An electron in a layer with image forces and a magnetic field: local-energy bounds

In effective atomic units, H = −½ d²/dz² + 0.25/z + 0.03125(z − 0.75)² acts in the 1D continuum region 0 < z < 3, with ψ = 0 on both walls. The 1/z term is the repulsion from an image charge. A magnetic field B = 0.25 lies in the plane of the walls, and the momentum along them centres its parabola at z = 0.75. Bound E, the lowest level, from both sides.

Bounds, including intermediate ones, are rounded outwards (lower ones down, upper ones up). Gaps and shortfalls come from the printed numbers.

Since 0.25/z + 9/512 − (3/64)z + 0.03125z² ≥ 0.172, and the lowest level without it is at least 0.5483, E ≥ 0.7203.

Put z = 3x and write ψ = f(x). On 0 < x < 1,
  Hf = [−256x f″ + (384 + 81x − 648x² + 1296x³)f]/(4608x).
The boundary conditions are f(0) = 0 and f(1) = 0. If f > 0 inside, E lies between the extremes of the local energy e = Hf/f (Barta). For e to stay finite, f needs f″(0) = (3/2)f′(0) and f″(1) = 0.

Degree 4 allows:
  f = x(1 − x)(4 + 7x − 6x²) = 4x + 3x² − 13x³ + 6x⁴,
  f′ = 4 + 6x − 39x² + 24x³,
  f″ = 6 − 78x + 72x²,
  4608x·Hf = 21444x² − 25773x³ + 4491x⁴ + 12798x⁵ − 20736x⁶ + 7776x⁷,
  e = (7148 − 1443x + 54x² + 4320x³ − 2592x⁴)/(6144 + 10752x − 9216x²).
Expand both polynomials in x^j(1 − x)^(4 − j):
j | numerator | denominator | ratio
0 | 7148 | 6144 | 1.163
1 | 27149 | 35328 | 0.768
2 | 38613 | 59904 | 0.645
3 | 28691 | 38400 | 0.747
4 | 7487 | 7680 | 0.975
The denominators are positive, so f has no other zero and e is a weighted mean of the ratios. Rows 2 and 0, rounded outwards, prove 0.644 ≤ E ≤ 1.164.

Degree 10 does better:
  f = x(1 − x)(328 + 574x − 109x² − 542x³ − 58x⁴ + 249x⁵ + 108x⁶ − 166x⁷ + 43x⁸) = 328x + 246x² − 683x³ − 433x⁴ + 484x⁵ + 307x⁶ − 141x⁷ − 274x⁸ + 209x⁹ − 43x¹⁰,
  f′ = 328 + 492x − 2049x² − 1732x³ + 2420x⁴ + 1842x⁵ − 987x⁶ − 2192x⁷ + 1881x⁸ − 430x⁹,
  f″ = 492 − 4098x − 5196x² + 9680x³ + 9210x⁴ − 5922x⁵ − 15344x⁶ + 15048x⁷ − 3870x⁸,
  4608x·Hf = 1170120x² + 875286x³ − 2433995x⁴ − 1445577x⁵ + 1068540x⁶ + 3023987x⁷ − 3540597x⁸ + 1538022x⁹ − 4767x¹⁰ − 494019x¹¹ + 298728x¹² − 55728x¹³,
  e = (1170120 + 2045406x − 388589x² − 1834166x³ − 765626x⁴ + 2258361x⁵ − 1282236x⁶ + 255786x⁷ + 251019x⁸ − 243000x⁹ + 55728x¹⁰)/(1511424 + 2644992x − 502272x² − 2497536x³ − 267264x⁴ + 1147392x⁵ + 497664x⁶ − 764928x⁷ + 198144x⁸).
Expand both polynomials in x^j(1 − x)^(10 − j):
j | numerator | denominator | ratio
0 | 1170120 | 1511424 | 0.774184
1 | 13746606 | 17759232 | 0.774054
2 | 70675465 | 91316736 | 0.773960
3 | 209106138 | 270074880 | 0.774252
4 | 393054024 | 507764736 | 0.774087
5 | 489977531 | 633116160 | 0.773914
6 | 410574495 | 530320896 | 0.774200
7 | 228669642 | 295363584 | 0.774197
8 | 81316219 | 105076224 | 0.773878
9 | 16757481 | 21643776 | 0.774240
10 | 1522803 | 1967616 | 0.773933
Rows 8 and 3, rounded outwards, prove 0.773878 ≤ E ≤ 0.774253. Subdivision sharpens that to 0.773933 ≤ E ≤ 0.774184, with e least at x = 1.

The next level is Δ ≈ 1.71 higher. Polynomials fitted to flatten e about a numerical solution's energy, checked exactly, give:
degree | lower | upper | gap/Δ | seconds
6 | 0.764 | 0.785 | 0.012 | 0.009
8 | 0.77381 | 0.77437 | 3.3e-4 | 0.01
10 | 0.774076 | 0.774096 | 1.2e-5 | 0.02
12 | 0.77408593 | 0.77408640 | 2.7e-7 | 0.02

At E ≈ 0.7741 the eigenfunction's series begins x + 0.75x² − 2.08x³ − 1.32x⁴ + 1.48x⁵, and f/328 begins x + 0.75x² − 2.08x³ − 1.32x⁴ + 1.48x⁵. The printed f of degree 10 has ⟨z⟩ ≈ 1.543, against 1.543 for the eigenfunction (both uncertified). Its bounds are 1.5e-4 Δ apart, while its mean energy agrees with E to 1e-8 Δ. The comparison bound falls short of the best upper bound by 0.031 Δ (potential's minimum).

The lowest level of H + gz is concave in g, with slope ⟨z⟩. Local-energy bounds put it above 0.789501 at g = 0.01, above 0.758638 at g = −0.01 and below 0.774087 at g = 0. The two chords give 1.5414 ≤ ⟨z⟩ ≤ 1.5449.